Weighted cluster bounds for the Emery model on the CuO chain

Spin-½ holes move on an infinite one-dimensional lattice with sites A and B in each cell. A is copper, and the rest oxygen. Each cell's bonds, with the far end's cell offset in brackets, are A–B, B–A(1). Each site has two bonds.

  H = Σ_bonds [−t T_ij + V n_i n_j] + Σ_sites [U d_i + ε n_i],

with T_ij = Σ_σ (c†_iσ c_jσ + h.c.), n_i = n_i↑ + n_i↓ and d_i = n_i↑ n_i↓. Here t = 1 and V = 1; U = 10, ε = 0 on A; U = 3, ε = 3 on B. There are n = 3/4 holes per site, or 3/2 per cell, and e is the ground-state energy per site. How well do clusters of 2 to 8 sites bound e from below?

Bounds are rounded outwards (lower ones down, upper ones up), and levels are rounded down unless marked “about”. Unless stated otherwise, gaps and percentages come from the printed numbers.

Single bonds. Sharing each site's terms equally among its bonds writes H as a sum of two-site operators h.
  2 per cell (1 = A, 2 = B): h = −T_12 + n_1 n_2 + 5 d_1 + 1.5 d_2 + 1.5 n_2. Its covalent and two ionic singlets form [[2.5, −√2, −√2], [−√2, 5, 0], [−√2, 0, 4.5]]. With N = 0 to 4 holes the lowest levels are 0, −0.5, 1.3256, 7.5 − √2 ≥ 6.0857 and 13.5.
A bond holds N = 3/2 on average, and the cheapest mixture has N = 1 and 2, with weights 1/2 and 1/2, so e ≥ 1/2 × (−0.5) + 1/2 × (1.3256) = 0.4128.

Upper bounds come from trial states. Uncorrelated sites, filled at random so as to minimize just the on-site terms, have energy 1.25. A Hartree–Fock state (local spins up to 0.43, a net spin of 0.12 per site) gives e ≤ 0.8918. Matrix-product states of bond dimension 16, 40 and 100 give e ≤ 0.7571, 0.7539 and 0.7533. A gap is the distance from a lower bound to 0.7533, relative to the energy 1.25 − 0.7533 = 0.4967 gained over the uncorrelated sites.

Anderson's clusters. Averaging a ground state over the lattice's symmetries keeps its energy and gives equivalent terms equal means. So if a cluster operator h has the same total coefficient, for each type of term, as one cell of H − μ Σ n_i, then 2e − 1.5μ = ⟨h⟩, which is at least the lowest level λ of h over all sectors of particle number and Sᶻ. Each bound has its own best μ, and a cluster's means refer to a mixture of the lowest states of h with the right density. The table gives the lower bound on e when each total is shared equally, and when the shares are optimized. Sites are named by position, so B1 is site B of cell 1.
row | sites | bonds | largest sector | equal weights | optimized | gap | seconds
(a) | A0 B0 A1 | 2 | 9 | 0.5958 | 0.5958 | 32% | <0.1
(b) | A0 B0 A1 B1 | 3 | 36 | 0.5438 | 0.6681 | 17% | 0.2
(c) | A0 B0 A1 B1 A2 | 4 | 100 | 0.6203 | 0.6832 | 14% | 0.1
(d) | A0 B0 A1 B1 A2 B2 | 5 | 400 | 0.6418 | 0.7161 | 7.5% | 0.7
(e) | A0 B0 A1 B1 A2 B2 A3 | 6 | 1225 | 0.6737 | 0.7250 | 5.7% | 1
(f) | A0 B0 A1 B1 A2 B2 A3 B3 | 7 | 4900 | 0.6538 | 0.7278 | 5.1% | 34
With equal weights (b) and (f) each lose to some smaller cluster. Optimized, (c) with 5 sites beats every equal-weight row.

Number the sites as listed, from 1. Row (b) has bonds 12 23 34. Its optimized weights, at μ = 4.27, round to
  h = −0.86 T_12 − 0.86 T_23 − 0.28 T_34 + 1.89 d_1 + 8.11 d_3 + 2.65 d_2 + 0.35 d_4 − 1.42 n_1 n_2 + 1.6 n_2 n_3 + 1.82 n_3 n_4 + 0.3 n_2 − 1.57 n_4 + 0.5 n_1 − 4.77 n_3.
With 0, 1, 2, … holes the lowest levels are about 0.00, −4.94, −5.066, −5.069, −5.075, −4.39, −3.59, −0.38, 9.92. The proved minimum gives e ≥ [−5.0749 + 4.27 × 1.5]/2 ≥ 0.6650. A separate certificate, not shown, has less rounded coefficients, and its own minimum over all particle numbers gives 0.6681.

Row (c) has bonds 12 23 34 45. Its optimized weights, at μ = 4.18, round to
  h = −0.8(T_12 + T_45)/2 − 1.2(T_23 + T_34)/2 + 2.01(d_1 + d_5)/2 + 7.99 d_3 + 3(d_2 + d_4)/2 − 0.96(n_1 n_2 + n_4 n_5)/2 + 2.96(n_2 n_3 + n_3 n_4)/2 − 1.18(n_2 + n_4)/2 + 0.27(n_1 + n_5)/2 − 4.45 n_3.
The levels are about 0.00, −4.63, −4.83, −4.904, −4.903, −4.58, −3.93, −3.04, −1.97, 0.71, 10.28. The proved minimum gives e ≥ [−4.9041 + 4.18 × 1.5]/2 ≥ 0.6829. A separate certificate with less rounded coefficients gives 0.6832.

Row (d) has bonds 12 23 34 45 56. Its optimized weights, at μ = 4.49, round to
  h = −0.21 T_12 − 0.34 T_23 − 0.66 T_34 − 0.62 T_45 − 0.17 T_56 + 0.56 d_1 + 5.42 d_3 + 4.02 d_5 + 0.87 d_2 + 1.73 d_4 + 0.4 d_6 − 0.25 n_1 n_2 + 0.95 n_2 n_3 + 0.43 n_3 n_4 + 0.14 n_4 n_5 + 0.73 n_5 n_6 − 0.56 n_2 − 0.26 n_4 − 0.67 n_6 − 0.02 n_1 − 2.63 n_3 − 1.84 n_5.
The levels are about 0.00, −2.87, −4.91, −5.15, −5.302, −5.304, −5.14, −4.75, −4.27, −3.28, −0.84, 3.31, 9.04. The proved minimum gives e ≥ [−5.3038 + 4.49 × 1.5]/2 = 0.7156. A separate certificate with less rounded coefficients gives 0.7161.

Row (e) has bonds 12 23 34 45 56 67. In its certificate, at μ = 4.49, h is the sum over rows of the coefficient times the average of the operators.
operators | equal share | mean at equal shares (uncertified) | optimized coefficient, rounded
T_ij, total −2:
  T_12, T_67 | 1/3 | 0.85 | −0.32
  T_23, T_56 | 1/3 | 0.93 | −0.58
  T_34, T_45 | 1/3 | 0.97 | −1.1
d_i on A, total 10:
  d_1, d_7 | 1/2 | 0.03 | 0.9
  d_3, d_5 | 1/2 | 0.06 | 9.1
d_i on B, total 3:
  d_2, d_6 | 2/3 | 0.04 | 1.43
  d_4 | 1/3 | 0.05 | 1.57
n_i n_j, total 2:
  n_1 n_2, n_6 n_7 | 1/3 | 0.47 | −0.34
  n_2 n_3, n_5 n_6 | 1/3 | 0.39 | 1.52
  n_3 n_4, n_4 n_5 | 1/3 | 0.44 | 0.82
n_i on B, total −1.49:
  n_2, n_6 | 2/3 | 0.57 | −0.95
  n_4 | 1/3 | 0.62 | −0.54
n_i on A, total −4.49:
  n_1, n_7 | 1/2 | 0.95 | −0.05
  n_3, n_5 | 1/2 | 0.87 | −4.44
The levels are about 0.00, −2.56, −4.82, −5.05, −5.20, −5.285, −5.285, −5.10, −4.83, −4.45, −3.79, −2.85, −0.61, 4.08, 9.04. The proved minimum gives e ≥ [−5.2855 + 4.49 × 1.5]/2 ≥ 0.7247. A separate certificate with less rounded coefficients gives 0.7250. Equal weights let ⟨T_34⟩ exceed ⟨T_12⟩ by 0.12, and the optimum brings both to about 0.87.

Reweighting (e) gains 0.0513, or 64% of its gap at equal weights. By the unrounded bounds of separate runs, reweighting only n_i n_j gives 13% of that gain, only n_i gives 12%, only d_i gives 7% and only T_ij gives 4%. Reweighting all but n_i n_j gives 89%, all but n_i gives 50%, all but d_i gives 16% and all but T_ij gives 83%.

The gap 0.0283 of (e) splits among the terms of H by the difference of their uncertified means:
term | coefficient per site | mean in the bound | in the best trial state | part of the gap
T_ij | −1 | 0.87136 | 0.83200 | 0.039
d_i on A | 5 | 0.04579 | 0.04513 | −0.003
d_i on B | 1.5 | 0.03440 | 0.03236 | −0.003
n_i n_j | 1 | 0.45371 | 0.45856 | 0.005
n_i on B | 1.5 | 0.57474 | 0.56834 | −0.010

Result: 0.7278 ≤ e ≤ 0.7533, a gap of 5.1%. The lower bound comes from row (f), by a separate certificate that is not shown. The best mean-field energy found, 0.8918, is too high by 0.1385 to 0.1640.